Counting the levels of a sum of two powers

In the continuum in three dimensions, H = −∇² + V(r) (ħ = 1, mass ½), with V(r) = r − 1/r. For E = 7, 6 and 4, limit the number N(ℓ) of levels below E with angular momentum ℓ, and the total Σ(2ℓ + 1)N(ℓ).

Limits and their constants are rounded outwards to the digits shown (lower ones down, upper ones up), before being turned into whole counts. The tables' limits and the percentages come from the printed numbers.

In t = ln r, N(ℓ) counts the levels of −d²/dt² − q below −λ², where λ = ℓ + ½ and q = r²(E − V). At E = 7, q = r + 7r² − r³, which peaks at r ≈ 4.7 and vanishes at 7.14. As q ≤ 55.52 ≤ 7.5², only ℓ ≤ 6 can count (Hardy). Each nodal interval needs its own share of ∫q₊^p dt, where q₊ = max(q, 0) (Bargmann for p = 1, otherwise Glaser–Martin–Grosse–Thirring):
∫q₊ dt ≈ 64.237, times 1/2, gives N ≤ 32.12/λ
∫q₊² dt ≈ 2385.8, times 3/16, gives N ≤ 447.4/λ³
∫q₊⁴ dt ≈ 5062600, times 945/8192, gives N ≤ 584100/λ⁷
∫√q₊ dt ≈ 13.790, times 2/π, gives N ≤ 8.78, as V is monotonic (Calogero–Cohn)
Solvable wells in t, with y ∝ r^b, give both limits. Morse's c + A(2y − y²) has ⌈(√A − √(λ² − c))/|b| − ½⌉ levels. A negative count means none. Interval arithmetic proves:
(a) Aimed at ℓ = 0, y = (r/4.7)² allows q ≥ 55(2y − y²), so N ≥ ⌈3.208 − λ/2⌉.
(b) Aimed at ℓ = 0, y = (r/4.7)^(3/2) allows q ≤ 0.01 + 57(2y − y²), so N ≤ ⌈4.534 − 2√(λ² − 0.01)/3⌉.
The table has the three integral limits that depend on λ, which are to be rounded down, and the lettered ones, which are to be rounded up. Then come the range that all the limits prove, Calogero and Cohn's included, and the true N from a validated node count.
ℓ | p=1 | p=2 | p=4 | (a) | (b) | proved | N
0 | 64.3 | 3580 | 74800000 | 2.95 | 4.21 | 3–5 | 4
1 | 21.5 | 133 | 34200 | 2.45 | 3.54 | 3–4 | 3
2 | 12.9 | 28.7 | 957 | 1.95 | 2.87 | 2–3 | 3
3 | 9.18 | 10.5 | 90.8 | 1.45 | 2.21 | 2–3 | 2
4 | 7.14 | 4.91 | 15.7 | 0.95 | 1.54 | 1–2 | 2
5 | 5.84 | 2.69 | 3.84 | 0.45 | 0.87 | 1 | 1
6 | 4.95 | 1.63 | 1.20 | −0.05 | 0.21 | 0–1 | 1
The total, 84, is bracketed by 3 + 9 + 10 + 14 + 9 + 11 = 56 and 5 + 12 + 15 + 21 + 18 + 11 + 13 = 95. For ℓ ≤ 6, Bargmann alone allows 420, and all the integrals 199. Numerically, as λ rises from ½, N drops at λ ≈ 1.37, 3.13, 4.87 and 6.60. These have Σλ ≈ 15.97 and Σλ³ ≈ 436.2, which are 50% and 97% of their Lieb–Thirring limits, 32.12 and 447.4.

At E = 6, q = r + 6r² − r³, which peaks at r ≈ 4.1 and vanishes at 6.16. As q ≤ 36.05 ≤ 6.5², only ℓ ≤ 5 can count. The integrals are about 42.082, 1011.9, 904160 and 11.292, so N ≤ 21.05/λ, 189.8/λ³, 104400/λ⁷ and 7.19.
(a) Aimed at ℓ = 0, y = (r/4.1)² allows q ≥ 36(2y − y²), so N ≥ ⌈2.500 − λ/2⌉.
(b) Aimed at ℓ = 0, y = (r/4.1)^(3/2) allows q ≤ 0.05 + 36(2y − y²), so N ≤ ⌈3.500 − 2√(λ² − 0.05)/3⌉.
ℓ | p=1 | p=2 | p=4 | (a) | (b) | proved | N
0 | 42.1 | 1520 | 13400000 | 2.25 | 3.21 | 3–4 | 3
1 | 14.1 | 56.3 | 6120 | 1.75 | 2.52 | 2–3 | 3
2 | 8.42 | 12.2 | 172 | 1.25 | 1.85 | 2 | 2
3 | 6.02 | 4.43 | 16.3 | 0.75 | 1.18 | 1–2 | 1
4 | 4.68 | 2.09 | 2.80 | 0.25 | 0.51 | 1 | 1
5 | 3.83 | 1.15 | 0.69 | −0.25 | −0.16 | 0 | 0
The total, 38, is bracketed by 3 + 6 + 10 + 7 + 9 = 35 and 4 + 9 + 10 + 14 + 9 = 46.

At E = 4, q = r + 4r² − r³, which peaks at r ≈ 2.8 and vanishes at 4.24. As q ≤ 12.21 ≤ 3.5², only ℓ ≤ 2 can count. The integrals are about 14.787, 119.26, 12184 and 6.9548, so N ≤ 7.394/λ, 22.37/λ³, 1406/λ⁷ and 4.43.
(a) Aimed at ℓ = 0, y = (r/2.8)² allows q ≥ 12(2y − y²), so N ≥ ⌈1.232 − λ/2⌉.
(b) Aimed at ℓ = 0, y = (r/2.8)^(3/2) allows q ≤ 0.01 + 13(2y − y²), so N ≤ ⌈1.904 − 2√(λ² − 0.01)/3⌉.
ℓ | p=1 | p=2 | p=4 | (a) | (b) | proved | N
0 | 14.8 | 179 | 180000 | 0.98 | 1.58 | 1–2 | 2
1 | 4.93 | 6.63 | 82.3 | 0.48 | 0.91 | 1 | 1
2 | 2.96 | 1.44 | 2.31 | −0.02 | 0.24 | 0–1 | 1
The total, 10, is bracketed by 1 + 3 = 4 and 2 + 3 + 5 = 10.